Bounds on the torsion barrier of HSeOH

HSeOH is a chain H–Se–O–H′ with dihedral angle τ (0° is cis), with z pointing from Se to O and H in the yz plane on the +y side. The geometries, and the symmetries whose lowest states are wanted, are (each labelled in its own group):
τ | Se–H | Se–O | O–H′ | ∠HSeO | ∠H′OSe | state | configuration
0° | 1.48 Å | 1.85 Å | 0.97 Å | 98° | 108° | ¹A′ in Cs | 12a′² 13a′² 14a′² 5a″² 15a′² 16a′² 6a″²
60° | 1.49 Å | 1.83 Å | 0.97 Å | 98° | 107° | ¹A in C₁ | 16a² 17a² 18a² 19a² 20a² 21a² 22a²
91° | 1.49 Å | 1.83 Å | 0.97 Å | 97° | 106° | ¹A in C₁ | 16a² 17a² 18a² 19a² 20a² 21a² 22a²
180° | 1.47 Å | 1.85 Å | 0.97 Å | 92° | 105° | ¹A′ in Cs | 12a′² 13a′² 14a′² 15a′² 5a″² 16a′² 6a″²

At each geometry Ĥ is the Coulomb Hamiltonian of 14 electrons (30 more are frozen) in 10 orbitals: the highest occupied orbitals of restricted Hartree–Fock in cc-pVTZ, and the virtual combinations that complete the STO-3G space by largest overlap. Its rounded integrals define a finite-basis problem, not the continuum one. Bound the energy differences, in mEh, from k Lanczos steps on each Hartree–Fock (HF) determinant. Bounds are rounded outwards. Widths are taken from the printed bounds; other table entries, intermediate steps and diagnostics use unrounded values.

As exceptions, Ritz differences, bounds on differences and percentages based on them come from bounds that are already rounded. The percentage after “at least” is rounded down.

Count each spectrum from its own HF energy (−2475.912 Eh at 91°), so that the first Lanczos element is a₁ = 0. Later diagonal elements are a_k, and off-diagonal ones b_k. β is the second level rounded down, proved by an untimed Cholesky factorization of the whole matrix with its lowest state lifted. Percentages are the largest uncertified weights of excitations.
τ | HF energy | states | second level | β | largest part of b₁² | b₁ | a₂ | b₂
0° | 8.0991 | 2598 | 60% 16a′ → 17a′ | 317 | 12% 14a′² → 19a′² | 329.06 | 1793.00 | 727.41
60° | 1.70223 | 4950 | 89% 22a → 23a | 183 | 13% 18a² → 25a² | 330.91 | 1805.71 | 740.37
91° | 0 | 4950 | 92% 22a → 23a | 191 | 14% 18a² → 25a² | 331.35 | 1806.16 | 745.02
180° | 6.33261 | 2598 | 79% 16a′ → 17a′ | 315 | 15% 14a′² → 19a′² | 329.40 | 1790.34 | 728.83

The lowest Ritz value U is an upper bound, and Temple's U − σ²/(β − U) a lower one. Lehmann's, the best from the same moments, is the lowest level after adding the diagonal element that makes β an eigenvalue. Take k = 2. At 91°, U = 1806.16/2 − √(1806.16²/4 + 331.35²) ≈ −58.87, with the residual σ = 745.02×58.87/√(331.35² + 58.87²) = 130.32, so Temple gives −58.87 − 130.32²/249.87 ≈ −126.9. Lehmann's extra element is 191 + 745.02²/(1806.16 − 191 + 331.35²/191) = 444.5, which gives −117.4. At 0°, U = 1793.00/2 − √(1793.00²/4 + 329.06²) ≈ −58.48, with the residual σ = 727.41×58.48/√(329.06² + 58.48²) = 127.28, so Temple gives −58.48 − 127.28²/375.48 ≈ −101.7. Lehmann's extra element is 317 + 727.41²/(1793.00 − 317 + 329.06²/317) = 608.1, which gives −95.4.

To enclose the difference between 0° and 91° (uncertified, 8.862), start from that of the HF energies, add a bound on the first one's correlation energy, and subtract the opposite bound on the second's. The correlation energies shown use Lehmann's bound:
k | ms | correlation, 91° | correlation, 0° | Ritz difference (no bound) | Temple | Lehmann | width/difference
1 | 23 | [−574.9, 0] | [−341.6, 0] | 8.1 | [−333.6, 583.0] | [−333.6, 583.0] | 100
2 | 44 | [−117.4, −58.8] | [−95.4, −58.4] | 8.5 | [−34.9, 76.6] | [−28.6, 67.1] | 11
3 | 65 | [−79.4, −66.2] | [−73.5, −65.7] | 8.60 | [−2.1, 26.4] | [0.7, 21.8] | 2.4
4 | 86 | [−71.7, −67.9] | [−69.4, −67.3] | 8.70 | [5.6, 14.4] | [6.5, 12.5] | 0.68
6 | 130 | [−69.10, −68.60] | [−68.12, −67.86] | 8.84 | [8.35, 9.72] | [8.57, 9.34] | 0.087
8 | 190 | [−68.808, −68.714] | [−67.997, −67.954] | 8.86 | [8.757, 9.065] | [8.816, 8.954] | 0.016
10 | 240 | [−68.756, −68.738] | [−67.983, −67.976] | 8.86 | [8.842, 8.896] | [8.854, 8.880] | 0.0029

Against the uncertified −68.74 and −67.98, the printed upper bounds at k = 4 are off by 0.84 and 0.68, which cancel to 0.16 in their difference. In the enclosure they add, along with Lehmann's 2.96 and 1.42, to 5.9 before its own rounding. The first row to prove that 0° lies above 91° is k = 3. Correlation within this space raises the difference by at least 9.3%.

τ | largest weights (uncertified) | correlation, k = 10 | above 91° | kJ/mol | CCSD(T), kJ/mol
0° | 95% RHF | [−67.983, −67.976] | [8.854, 8.880] | [23.24, 23.32] | 23
60° | 95% RHF | [−68.451, −68.433] | [1.989, 2.026] | [5.22, 5.32] | 5.4
91° | 95% RHF | [−68.756, −68.738] | 0 | 0 | 0
180° | 95% RHF | [−68.394, −68.386] | [6.676, 6.703] | [17.52, 17.60] | 17.4

No other symmetry of the same spin in this space falls below these bounds. So in this model any path from 91° through the 0° geometry climbs at least 23.24 kJ/mol; other paths are not bounded. The last column, uncertified, correlates the valence electrons in all of cc-pVTZ. It puts 0° 1.2% below the middle of its interval.